Sums of squares for a spin-½ chain with XYY, YYX, YYZ, ZYY and X terms

Each site n ∈ ℤ has a spin ½, with Pauli matrices Xₙ, Yₙ, Zₙ, and

H = Σₙ [−XₙYₙ₊₁Yₙ₊₂ − YₙYₙ₊₁Xₙ₊₂ − 2 (YₙYₙ₊₁Zₙ₊₂ + ZₙYₙ₊₁Yₙ₊₂) − 1.5 Xₙ].

Bound the ground-state energy per site, e, by writing H as a constant plus squares.

Bounds are rounded outwards (lower ones down, upper ones up), but values after ≈ are rounded to the nearest. Gaps come from the printed numbers.

Term by term, e ≥ −7.5. Anticommuting terms do better, with a term shared among its translates where that helps: (−0.5X₁Y₂Y₃ − (2/3)Z₁Y₂Y₃ − 0.5X₂Y₃Y₄ − (2/3)Z₂Y₃Y₄ − (2/3)Z₃Y₄Y₅ − 1.5X₃)² = 49/12 and (−(1/3)Y₁Y₂X₃ − (2/3)Y₁Y₂Z₃ − (1/3)Y₂Y₃X₄ − (2/3)Y₂Y₃Z₄ − (1/3)Y₃Y₄X₅ − (2/3)Y₃Y₄Z₅)² = 5/3, so e ≥ −√(49/12) − √(5/3) ≥ −3.312.

A square A†A has a nonnegative mean, and a Pauli string's lies in [−1, 1]. Write ≃ for equality once summed over translates.
A = 10 − 5X₃ − 3X₁Y₂Y₃ − 4Z₁Y₂Y₃ − 3X₂Y₃Y₄ − 4Z₂Y₃Y₄ − 4Z₃Y₄Y₅ has A†A = 191 − 100X₃ − 60X₁Y₂Y₃ − 80Z₁Y₂Y₃ − 60X₂Y₃Y₄ − 80Z₂Y₃Y₄ − 80Z₃Y₄Y₅ ≃ 191 − 100X₁ − 120X₁Y₂Y₃ − 240Z₁Y₂Y₃.
B = 9 − 4X₃ − 4Y₁Y₂Z₃ − 3Y₂Y₃X₄ − 4Y₂Y₃Z₄ − 3Y₃Y₄X₅ − 4Y₃Y₄Z₅ has B†B = 163 − 72X₃ − 72Y₁Y₂Z₃ − 54Y₂Y₃X₄ − 72Y₂Y₃Z₄ − 54Y₃Y₄X₅ − 72Y₃Y₄Z₅ ≃ 163 − 72X₁ − 108Y₁Y₂X₃ − 216Y₁Y₂Z₃.
The summand of H is then ≃ (1/120) A†A + (1/108) B†B − 3349/1080, so e ≥ −3349/1080 ≈ −3.1009.

Matrix-product states of bond dimension χ give e ≤ −2.797 (χ = 2), −2.872 (χ = 4) and −2.881 (χ = 8 to 32). From its unrounded means, the best has ⟨A†A⟩ = 11.9 and ⟨B†B⟩ = 13. With their weights these contribute 0.099 + 0.120 = 0.219, which up to rounding is its excess over −3349/1080. The best product state found has −2.288, which puts the correlation energy at about 0.593. Gaps to −2.881 below are fractions of that.

A semidefinite program finds the best squares built from all strings, of limited length, in a window of sites, with leftover terms of H bounded by their size:

most factors | most sites spanned | window | strings | e ≥ | gap | time
1 | 1 | 4 | 13 | −7.5 | 779% | 0.02 s
1 | 1 | 12 | 37 | −7.5 | 779% | 0.03 s
2 | 2 | 4 | 40 | −3.457 | 97% | 0.03 s
2 | 2 | 10 | 112 | −3.379 | 84% | 0.5 s
2 | 3 | 6 | 100 | −3.110 | 39% | 0.3 s
3 | 3 | 4 | 112 | −3.374 | 83% | 0.2 s
3 | 3 | 6 | 208 | −2.993 | 19% | 2 s
2 | 3 | 10 | 184 | −3.060 | 30% | 2 s

So −2.993 ≤ e ≤ −2.881. The lower bound comes from the row (3, 3, 6), by a separate certificate that is not printed. The row (2, 3, 6) falls from −3.110 to −3.337 when the squares may not use Yₙ anywhere, −3.171 without ZₙYₙ₊₁, −3.171 without YₙZₙ₊₁, −3.162 without YₙZₙ₊₂, −3.156 without XₙZₙ₊₁, −3.156 without ZₙXₙ₊₁, −3.135 without YₙXₙ₊₁ and −3.135 without XₙYₙ₊₁. Other strings, which it uses no more than these, were not tested.

uncertified mean | best row's optimum | trial state
XₙYₙ₊₁Yₙ₊₂ | 0.224 | 0.236
YₙYₙ₊₁Xₙ₊₂ | 0.224 | 0.236
YₙYₙ₊₁Zₙ₊₂ | 0.441 | 0.371
ZₙYₙ₊₁Yₙ₊₂ | 0.441 | 0.371
Xₙ | 0.521 | 0.619